The electric field gradient at N5 in 1,2,4,5-tetrazine from energy bounds alone

1,2,4,5-Tetrazine, C₂H₂N₄, is the planar ring N–N–CH–N–N–CH, numbered 1 to 6 in that order. The ring atoms lie on a circle in the yz plane, with z pointing from its centre to the middle of N1–N2 and numbers increasing from +z towards +y, and outside bonds are radial. Its bonds, and their symmetric copies, are N1–N2 = 1.31, N2–C3 = 1.33 and C–H = 1.09 Å. Ĥ is the Coulomb Hamiltonian of 6 π electrons (36 more are frozen) in 6 orbitals: π₁² π₂² π₃² of Hartree–Fock (RHF) in cc-pVDZ, and the 3 virtual π combinations closest to the STO-3G space. Its rounded integrals define a finite-basis problem, not the continuum one. Energies are in mEh, with totals counted from E(RHF) = −294.611 Eh. The Fock levels are π₁ −645, π₂ −489, π₃ −436 (31% each on C3 and C6), π₄ 112, π₅ 164 (35% each on C3 and C6) and π₆ 373 (19% each on C3 and C6). Percentages are uncertified weights of orbitals on atoms and, below, of vectors in excitations i → a of the RHF determinant (only the largest are listed).

ψ is the lowest of 52 ¹Ag states (in D₂h), and A is the electric field gradient at N5, Σq(3x² − r²)/r⁵ over all other charges q, about that nucleus, averaged over its D₂h images (in a.u.). Operators are projected on these states. Enclose ⟨A⟩ in ψ from the concavity of the lowest energy of Ĥ + λA, using a sharp floor under the second level and these trial states, found anew at each λ in fixed orbitals: configuration interaction truncated by excitation rank. Bounds are rounded outwards. Widths are taken from the printed bounds; other table entries, intermediate steps and diagnostics use unrounded values.

As exceptions, the worked example's bounds on ⟨A⟩, its δ, each λ* and ratios quoted in the text come from the printed numbers. The Ritz bound U is rounded up, and Temple's L down.

Shell by shell, RHF gives 2.8186 (nuclei and frozen electrons) − 2×0.2923 (π₁) − 2×0.4534 (π₂) − 2×0.1703 (π₃) ≈ 0.99. A's spectrum lies between A₋ = −1.52 and A₊ = 1.97. With ψ as a trial state, the lowest ¹Ag level of Ĥ + λ(A − 0.99) obeys E₀(λ) ≤ E₀(0) + λ(⟨A⟩ − 0.99). So ⟨A⟩ is enclosed by a Ritz bound U ≥ E₀(0) and Temple's L = E − σ²/(β − E) ≤ E₀(±λ), where E and σ are a trial state's mean energy and spread. β is the second level (at λ = 0, 25% π₃ → π₆) rounded down, and is proved by an untimed Cholesky factorization after lifting the lowest state. λ is in mEh per a.u.

CISDT (34 functions) has U = −83.9. At λ = 200, L = −117.99 − 86.771²/(193 + 117.99) ≈ −142.3, so ⟨A⟩ ≥ 0.99 + (−142.3 + 83.9)/200 ≈ 0.69. At λ = −200, L = −94.04 − 73.088²/(346 + 94.04) ≈ −106.2, so ⟨A⟩ ≤ 0.99 + (−83.9 + 106.2)/200 ≈ 1.11.
λ | E | σ | β | L | ⟨A⟩
−1000 | −440.9 | 43.6 | 187 | −444.0 | ≤ 1.36
−500 | −175.1 | 45.7 | 353 | −179.1 | ≤ 1.19
−200 | −94.0 | 73.1 | 346 | −106.2 | ≤ 1.11
−100 | −84.1 | 81.4 | 324 | −100.3 | ≤ 1.16
−50 | −82.7 | 84.6 | 309 | −101.0 | ≤ 1.34
0 | −83.9 | 87.1 | 292 | −104.2 | –
50 | −87.9 | 88.7 | 273 | −109.8 | ≥ 0.47
100 | −94.8 | 89.2 | 251 | −117.8 | ≥ 0.65
200 | −118.0 | 86.8 | 193 | −142.3 | ≥ 0.69
500 | −283.6 | 60.8 | −111 | −305.1 | ≥ 0.54
1000 | −927.8 | 135 | −916 | −2477.9 | ≥ −1.41

Summed over excited states, the uncertified curvature −E₀″(0) is χ = 2×0.0712²/382 (25% π₃ → π₆) + 2×0.194²/538 (22% π₂ π₃ → π₄ π₅) + 2×0.126²/562 (16% π₃² → π₅²) + 2×0.488²/604 (29% π₁ → π₅) + … ≈ 0.00106. If the uncertainty δ = U − L(0) = 20.3 and χ stayed constant, ±λ would give a width of 2δ/λ + χλ, which is least, 0.41, at λ* = √(40.6/0.00106) ≈ 200. Of the actual 0.42, rounding aside, about 53% comes from curvature, 34% from the errors of L and the rest from the error of U. Upper bounds E cannot replace L: doing so at λ = ±10 would claim [0.9330, 0.9439], and miss the true 0.9302.

For each trial space, trying round λ in a range set by λ*, the excitation gap and A's spread, and with the width in units of 0.0561, the distance from RHF's 0.9863 to the uncertified true 0.9302:
trial | dimension | ms each | δ | λ* | best λ tried | lower | upper | width
RHF | 1 | <0.1 | 240 | 670 | 200, −500 | −1.2 | 2.0 | 57
CISD | 18 | 0.1 | 24 | 210 | ±200 | 0.62 | 1.15 | 9.4
CISDT | 34 | 0.1 | 20 | 200 | ±200 | 0.69 | 1.11 | 7.5
CISDTQ | 49 | 0.1 | 0.44 | 29 | ±20 | 0.896 | 0.963 | 1.2
CISDTQ5 | 51 | 0.1 | 0.44 | 29 | ±20 | 0.896 | 0.962 | 1.2

From CISDT to CISDTQ5, δ shrinks 45-fold and the width 6.4-fold. The RHF value, 0.9863, is first excluded by CISDTQ, and CISDTQ5 proves that correlation in this space lowers ⟨A⟩ by 0.024 to 0.091 a.u. ⟨A⟩ is positive, as CISD is the first to prove. Of the uncertified shift, −0.0561, changes of occupation (chiefly π₁ −0.045, π₂ −0.111, π₃ −0.092, π₄ +0.116 and π₅ +0.089) supply −0.0641. The other 0.0080 is off-diagonal, A_pq times the density matrix, with its largest term from π₁–π₅ (2×0.284×0.0148 ≈ 0.0084).